Gap at charge neutrality of a Dirac cone in an oblique superlattice with plane group p1

In the infinite plane, H = σ·p + U + mσz with p = −i∇ and

U = 0
m = 0.2 + 0.2 C₁ + 0.1 C₂ − 0.2 C₃
C₁ = cos x
C₂ = cos y
C₃ = sin(x − y)

The coordinates are the phases of the reciprocal basis vectors b₁ and b₂, the second anticlockwise of the first, and energies are in units of ħ|b₁| times the cone's velocity. Reciprocal vectors G = (h, j) have integer entries, and |G|² = h² + 0.5hj + 1.5j². Number the bands in order as …, −1, 1, …, continuing from the bare cones. Bound Δ = min E₁(k) − max E₋₁(k). Γ is the point k = 0.

Bounds, including those on ‖W‖ and |k| below, are rounded outwards (lower ones down, upper ones up). Percentages and bounds on Δ come from the printed numbers.

Subdivision bounds the two entries of W = U + mσz: −0.25 ≤ 0.2 + 0.2 C₁ + 0.1 C₂ − 0.2 C₃ ≤ 0.65 and −0.65 ≤ −0.2 − 0.2 C₁ − 0.1 C₂ + 0.2 C₃ ≤ 0.25. So ‖W‖ ≤ 0.65.

H has no lowest level, so a truncated matrix A gives no bound by itself. In the window |E| < 0.75, and for |k| ≤ 0.723, an omitted wave keeps a margin d = |G| − 0.723 − 0.65 − 0.75. If every d is positive, the omitted block of H − E has an inverse between ±1/d, even while W is being switched on. So by the Schur complement, with N states kept, bands −1 and 1 lie between levels N/2 and N/2 + 1 of A − R and the same levels of A + R, where R = Σ W|p⟩⟨p|W/d over the omitted states. A bound counts only if it falls inside the window. Where a coarse search puts the edges:

states | least d | E₋₁ at (0, 0), in A | certified | E₁ at (0, 0), in A | certified
18 | (√4 − 0.723) − 1.4 ≈ −0.12 | −0.1874 | no bound | 0.1874 | no bound
46 | (√9 − 0.723) − 1.4 ≈ 0.88 | −0.18762 | [−0.18763, −0.18761] | 0.18762 | [0.18761, 0.18763]

In A, E₋₁ is too high with 18 states, and E₁ is too low with 18 states. The zone is a polygon with corners (14/23, −10/23), (9/23, 10/23), (9/23, −13/23), (−9/23, 13/23), (−9/23, −10/23) and (−14/23, 10/23).

k | bare cones | E₋₁ | E₁
(0, 0) | 0, 0 | [−0.188, −0.187] | [0.187, 0.188]
(1/2, 0) | −0.50, 0.50 | [−0.441, −0.440] | [0.440, 0.441]
(0, 1/2) | −0.61, 0.61 | [−0.585, −0.584] | [0.584, 0.585]
(1/2, −1/2) | −0.71, 0.71 | [−0.627, −0.626] | [0.626, 0.627]
(14/23, −10/23) | −0.72, 0.72 | [−0.621, −0.620] | [0.643, 0.644]
(9/23, 10/23) | −0.72, 0.72 | [−0.644, −0.643] | [0.620, 0.621]

A is affine in k. On a triangle, the top Ritz value of A + R in the centre's states up to band −1 is convex, and so greatest at a corner. Six triangles give E₋₁ ≤ −0.052:

corners | top Ritz value there
(0, 0), (−9/23, −10/23), (−14/23, 10/23) | −0.092, −0.413, −0.431
(0, 0), (−9/23, 13/23), (−14/23, 10/23) | −0.068, −0.602, −0.619
(14/23, −10/23), (−9/23, −10/23), (0, 0) | −0.471, −0.470, −0.089
(14/23, −10/23), (−9/23, 13/23), (0, 0) | −0.185, −0.219, −0.167
(14/23, −10/23), (9/23, −13/23), (−9/23, −10/23) | −0.518, −0.632, −0.411
(14/23, −10/23), (9/23, 10/23), (−9/23, 13/23) | −0.052, −0.572, −0.303

For E₁, add to A − R a large multiple of the projector on the centre's states up to band −1. By its rank, the least eigenvalue is still at most the level that bounds E₁. That is concave, and so least at a corner. Six triangles give E₁ ≥ 0.050:

corners | least eigenvalue there
(0, 0), (−9/23, −10/23), (−14/23, 10/23) | 0.092, 0.428, 0.410
(0, 0), (−9/23, 13/23), (−14/23, 10/23) | 0.067, 0.624, 0.594
(14/23, −10/23), (−9/23, −10/23), (0, 0) | 0.477, 0.502, 0.089
(14/23, −10/23), (−9/23, 13/23), (0, 0) | 0.183, 0.213, 0.166
(14/23, −10/23), (9/23, −13/23), (−9/23, −10/23) | 0.527, 0.605, 0.435
(14/23, −10/23), (9/23, 10/23), (−9/23, 13/23) | 0.050, 0.552, 0.303

Conversely, E₋₁ ≥ −0.18763 at Γ and E₁ ≤ 0.18763 there too, so Δ ≤ 0.37526. The slack is the distance to that, as a share of its size. Now bisect the worst cell repeatedly, each half keeping its parent's bound if that is better.

triangles | max E₋₁ ≤ | min E₁ ≥ | Δ ≥ | slack | time
6 + 6 | −0.052 | 0.050 | 0.102 | 73% | 45 ms
24 + 24 | −0.137 | 0.137 | 0.274 | 27% | 0.3 s
100 + 100 | −0.1870 | 0.1870 | 0.3740 | 0.34% | 1.1 s

So 0.3740 ≤ Δ ≤ 0.37526. Discarding the cells whose bounds rule them out puts the maximum within 0.027 of Γ, up to symmetry.